Matching powers in a factorization for a sextic potential in two dimensions

(a) A particle in two dimensions has H = −∇² + V with V = r⁶/4 + r⁴ − r² (ħ²/2m = 1). E₀ is its lowest energy. Choose the factorization so as to cancel as much of V as possible. Does it give E₀ exactly?
(b) A particle in two dimensions has H = −∇² + V with V = r⁶/4 + r⁴ − 2r² (ħ²/2m = 1). E₀ is its lowest energy with angular momentum ℓ = 1. The rest is as in (a).
(c) A particle in two dimensions has H = −∇² + V with V = r⁶/4 + r⁴ − 4r² (ħ²/2m = 1). E₀ is its lowest energy with angular momentum ℓ = 3. The rest is as in (a).

Bounds are rounded outwards (lower ones down, upper ones up). Percentages come from the rounded numbers as printed.

(a) The ground state has no node, so work among radial states. Here ∇²ψ = ψ″ + ψ′/r, with weight r.

For real W(r), integrating ‖ψ′ + Wψ‖² by parts gives H = A†A + U, with A = d/dr + W and U = V + div W − W², where div W = W′ + W/r (it is enough to treat ψ that vanish near r = 0). As A†A ≥ 0, E₀ ≥ inf U, and a number lies under U if the difference can be written with no negative term. Take W = ar³ + br, and cancel the coefficients in U of
  r⁶: 1/4 − a² = 0, take a = 1/2
  r⁴: 1 − 2ab = 1 − b = 0, so b = 1

With W = r³/2 + r,
  div W = 2r² + 2 and W² = r⁶/4 + r⁴ + r²
  U = 2
is constant. A annihilates χ = exp(−∫W), and χ = e^(−r⁴/8 − r²/2) has finite energy. So E₀ = 2 exactly.

For comparison: take ψ = (1 + r²)φ with φ = e^(−5r²/4), so that ψ′/φ = −5r³/2 − r/2. Averaging over the normalized φ², ⟨rⁿ⁺²⟩/⟨rⁿ⟩ = (n + 2)/5, so ⟨r²⟩ = 2/5, ⟨r⁴⟩ = 8/25, ⟨r⁶⟩ = 48/125, ⟨r⁸⟩ = 384/625 and ⟨r¹⁰⟩ = 768/625. Then
  norm = ⟨r⁴ + 2r² + 1⟩ = 8/25 + 4/5 + 1 = 53/25
  kinetic = ⟨25r⁶/4 + 5r⁴/2 + r²/4⟩ = 12/5 + 4/5 + 1/10 = 33/10
  potential = ⟨r¹⁰/4 + 3r⁸/2 + 5r⁶/4 − r⁴ − r²⟩ = 192/625 + 576/625 + 12/25 − 8/25 − 2/5 = 618/625
and E₀ ≤ (33/10 + 618/625)/(53/25) = 5361/2650 < 2.0231. That is too high by 1.0% of the zero-point energy (2.23).

(b) Writing ψ = re^(iθ)f(r) makes f a radial function in 4 dimensions, with ∇²f = f″ + 3f′/r and weight r³.

For real W(r), integrating ‖f′ + Wf‖² by parts gives H = A†A + U, with A = d/dr + W and U = V + div W − W², where div W = W′ + 3W/r (it is enough to treat f that vanish near r = 0). Take W = ar³ + br, and cancel the coefficients in U of
  r⁶: 1/4 − a² = 0, take a = 1/2
  r⁴: 1 − 2ab = 1 − b = 0, so b = 1

With W = r³/2 + r,
  div W = 3r² + 4 and W² = r⁶/4 + r⁴ + r²
  U = 4
is constant. A annihilates χ = exp(−∫W), and χ = e^(−r⁴/8 − r²/2) has finite energy. So E₀ = 4 exactly.

For comparison: take f = (1 + 2r²)φ with φ = e^(−3r²/2), so that f′/φ = r − 6r³. Averaging over the normalized φ², ⟨rⁿ⁺²⟩/⟨rⁿ⟩ = (n + 4)/6, so ⟨r²⟩ = 2/3, ⟨r⁴⟩ = 2/3, ⟨r⁶⟩ = 8/9, ⟨r⁸⟩ = 40/27 and ⟨r¹⁰⟩ = 80/27. Then
  norm = ⟨4r⁴ + 4r² + 1⟩ = 8/3 + 8/3 + 1 = 19/3
  kinetic = ⟨36r⁶ − 12r⁴ + r²⟩ = 32 − 8 + 2/3 = 74/3
  potential = ⟨r¹⁰ + 5r⁸ − 15r⁶/4 − 7r⁴ − 2r²⟩ = 80/27 + 200/27 − 10/3 − 14/3 − 4/3 = 28/27
and E₀ ≤ (74/3 + 28/27)/(19/3) = 694/171 < 4.059. That is too high by 1.2% of the height above the bottom of the well (4.83).

(c) Writing ψ = r³e^(3iθ)f(r) makes f a radial function in 8 dimensions, with ∇²f = f″ + 7f′/r and weight r⁷.

For real W(r), integrating ‖f′ + Wf‖² by parts gives H = A†A + U, with A = d/dr + W and U = V + div W − W², where div W = W′ + 7W/r (it is enough to treat f that vanish near r = 0). Take W = ar³ + br, and cancel the coefficients in U of
  r⁶: 1/4 − a² = 0, take a = 1/2
  r⁴: 1 − 2ab = 1 − b = 0, so b = 1

With W = r³/2 + r,
  div W = 5r² + 8 and W² = r⁶/4 + r⁴ + r²
  U = 8
is constant. A annihilates χ = exp(−∫W), and χ = e^(−r⁴/8 − r²/2) has finite energy. So E₀ = 8 exactly.

For comparison: take f = φ = r^(3/2) e^(−3r²/2), so that f′/φ = 3/(2r) − 3r. Averaging over the normalized φ², ⟨rⁿ⁺²⟩/⟨rⁿ⟩ = (n + 11)/6, so ⟨1/r²⟩ = 2/3, ⟨r²⟩ = 11/6, ⟨r⁴⟩ = 143/36 and ⟨r⁶⟩ = 715/72. Then
  kinetic = ⟨9r² − 9 + 9/(4r²)⟩ = 33/2 − 9 + 3/2 = 9
  potential = ⟨r⁶/4 + r⁴ − 4r²⟩ = 715/288 + 143/36 − 22/3 = −253/288
and E₀ ≤ 9 − 253/288 = 2339/288 < 8.122. That is too high by 1.1% of the height above the bottom of the well (11.0).